Densest packings on the fcc lattice that avoid given separations

The infinite fcc lattice consists of the integer points (x, y, z) with x + y + z even, with metric R² = x² + y² + z². Each site has an occupation n = 0 or 1. Pairs fall into symmetry classes, and no two particles may form a pair of an excluded class.

class | R² | example | pairs per site
3 | 6 | (0,0,0) to (2,1,1) | 12
5 | 10 | (0,0,0) to (3,1,0) | 12
7 | 14 | (0,0,0) to (3,2,1) | 24
8 | 16 | (0,0,0) to (4,0,0) | 3

Bound the greatest density θ of this hard-core gas, over all configurations, when the excluded classes are {3}, {3, 5, 7} or {3, 5, 7, 8}.

An inequality that holds in every state of a small cluster can be averaged over all the cluster's symmetry images. That makes it a linear constraint on θ = ⟨n⟩ in any configuration, periodic or not. Below, a, b, c, … are the values on a cluster's sites, in order, and brackets give the classes of their pairs.

Excluding {3}.
On the pair a (0,0,0), b (2,1,1) [excluded], ⟨(1−a)(1−b)⟩ = 1 − 2θ ≥ 0. Hence θ ≤ 1/2.
On the equilateral triangle a (1,2,−1), b (0,0,0), c (2,1,1) [all pairs excluded], only one particle fits, so 1 − 3θ ≥ 0. Hence θ ≤ 1/3.
With particles only where z ≡ 0 mod 3 (3-site cell, space group I4/mmm), θ = 1/3 is attained.

Excluding {3, 5, 7}.
On the tetrahedron a (1,−1,0), b (0,2,0), c (−1,0,1), d (2,1,1) [all pairs excluded], only one particle fits, so 1 − 4θ ≥ 0. Hence θ ≤ 1/4.
With particles only at (0,0,0), with periods (2,0,0), (0,2,0), (0,0,2) (4-site cell, L1₂ order), θ = 1/4 is attained.

Excluding {3, 5, 7, 8}.
On a (2,1,−1), b (1,−1,0), c (0,0,0), d (0,2,0), e (1,3,0), f (−1,0,1), g (1,0,1), k (3,0,1), l (2,1,1), m (−1,2,1), o (3,2,1), p (1,−1,2), r (0,0,2), s (0,2,2), t (1,3,2), u (2,1,3), add these lines, whose means follow the arrows:
  4l + 2g − 2k − 3(b + e + p + t) − 4(c + d + m + r + s) − 6(a + o + u) → −46θ
  2(dm + ms) + bc + de + pr + st − (bg + cg + gp + gr) − 4lo → 0, in a further class 1, with R² = 2
  2(cd + cr + ds + ko + rs) − 2fm − 4(al + lu) → 0, in a further class 2, with R² = 4
  2(cs + dr) − 2(gm + go) → 0, in a further class 4, with R² = 8
Over 74 allowed states the least sum is −6, so 3 − 23θ ≥ 0. Hence θ ≤ 3/23.
With particles only at (0,0,0), (0,2,0), with periods (2,0,2), (0,2,2), (2,2,−4) (16-site cell, space group R-3m), θ = 1/8, which is 1/184 short.

excluded classes | sites in the largest cluster that the bound uses | upper bound | packing's density | gap relative to that density
{3} | 3 | 1/3 | 1/3 | 0
{3, 5, 7} | 4 | 1/4 | 1/4 | 0
{3, 5, 7, 8} | 16 | 3/23 | 1/8 | 4.3%